Stability against breakup of a biexciton with hole mass 1.5 and electron masses 1.5 and 1 in a plane

Four point charges move in a continuous plane, with H = Σ pᵢ²/2mᵢ + Σᵢ<ⱼ qᵢqⱼ/rᵢⱼ and ħ = 1. Particles 1 to 4 have charges +1, +1, −1, −1 and masses 1.5, 1.5, 1.5, 1. E is the bottom of the spectrum, at zero total momentum, with identical particles symmetric in space. Labels such as 13 name groups of particles. Is there a bound state, and by how much?

All bounds are rounded outwards (lower ones down, upper ones up), with T and the required −V rounded up. Percentages come from the printed numbers and, except the first trial function's, are rounded down.

By the HVZ theorem the continuum starts at the lowest breakup into two fragments. A trial energy proves binding only against lower bounds on those. A fragment with no attraction counts as 0, and a pair with attraction −g/r and ν = 1/mᵢ + 1/mⱼ has −2g²/ν. Triples are bounded below by a verified local energy (Barta) or by their pairs. Upper bounds come from Gaussians or from their own breakups. Rounded outwards:
13, 23: g = 1, ν = 4/3, energy −1.5
14, 24: g = 1, ν = 5/3, energy −1.2
123: [−1.69562, −1.68237], at least 12% below its pair 13
124: [−1.36635, −1.35622], at least 13% below its pair 14
134, 234: [−1.56160, −1.55115], at least 3.4% below its pair 13

The breakups, up to symmetry, are:
fragments | their charges | energy
13 + 24 | 0, 0 | −2.7
123 + 4 | +1, −1 | [−1.69562, −1.68237]
134 + 2 | −1, +1 | [−1.56160, −1.55115]
124 + 3 | +1, −1 | [−1.36635, −1.35622]
12 + 34 | +2, −2 | 0
The lowest is 13 + 24.

A first trial function is exp(−Σ aᵢⱼrᵢⱼ²), with a₁₃ = a₂₃ = 0.39, a₁₄ = a₂₄ = 0.23 and the rest zero. Its kinetic energy is Σaν ≈ (2 × 0.39 × 4/3 + 2 × 0.23 × 5/3) ≈ 1.807. Each ⟨1/r⟩ is √(2π/Ω), where Ω is the pair's resistance in a network of conductances aᵢⱼ: Ω₁₂ = 3.226, Ω₁₃ = Ω₂₃ = 2.089, Ω₁₄ = Ω₂₄ = 2.980, Ω₃₄ = 3.456. The potential energy is 1.396 − 2 × 1.734 − 2 × 1.452 + 1.348 ≈ −3.628. The total, about −1.821, is 33% short of −2.70000.

Sums of such Gaussians, symmetrized and with every aᵢⱼ locally optimized as a random search adds terms, under a growing cap on their widths, give in ball arithmetic the upper bounds U. Margins are relative, and rounded down.
Gaussians | U | margin below −2.70000 | seconds
1 | −2.175 | −19.5% | 0.02
3 | −2.672 | −1.04% | 0.05
8 | −2.885 | 6.85% | 0.3
20 | −2.94548 | 9.09% | 0.8
60 | −2.96088 | 9.66% | 2.0
200 | −2.96199 | 9.70% | 9.2

U first passes −2.70000 with eight Gaussians. The system is bound, by at least 0.261. A separate splitting of H into triples gives E ≥ −3.4713, so the binding energy is at most 0.772.

In the last trial state (⟨1/r⟩ is rounded so as to raise the energy, and ⟨r⟩ is uncertified):
pairs | qᵢqⱼ | ⟨1/r⟩ | ⟨r⟩ | ⟨r⟩ of the pair alone
12 | +1 | 1.1688 | 1.32 | –
13, 23 | −1 | 2.2437 | 0.963 | 0.667
14, 24 | −1 | 1.8771 | 1.09 | 0.833
34 | +1 | 1.1489 | 1.36 | –
Its potential energy is thus V ≤ −5.9239, and its kinetic energy is found to be T ≤ 1.0239/m₁ + 1.0239/m₂ + 1.2220/m₃ + 0.78218/m₄. For other masses the same state, best dilated, gives E ≤ −V²/(4T). That proves binding if it's below each breakup whose fragments don't have opposite charges, since a 1/r tail binds any that do. For example:
change | T | E ≤ | those breakups ≥ | verdict
m₁ × 0.8 | 3.1327 | −2.8005 | −2.5910 (14 + 23) | bound
m₁ × 1.25 | 2.8256 | −3.1048 | −2.8667 (13 + 24) | bound
m₃ × 0.8 | 3.1658 | −2.7712 | −2.5334 (13 + 24) | bound
m₃ × 1.25 | 2.7992 | −3.1341 | −2.8667 (13 + 24) | bound
m₄ × 0.8 | 3.1576 | −2.7784 | −2.5435 (13 + 24) | bound
m₄ × 1.25 | 2.8057 | −3.1269 | −2.8637 (13 + 24) | bound
m₁ and m₂ × 0.8 | 3.3034 | −2.6557 | −2.4243 (13 + 24) | bound
m₁ and m₂ × 1.25 | 2.6891 | −3.2624 | −2.9711 (13 + 24) | bound
At the original masses it's enough that −V ≥ 5.6561 > √(4 × 2.9621 × 2.70000). The repulsions add up to at most 2.318 and can only raise thresholds, so they could all be 11% stronger.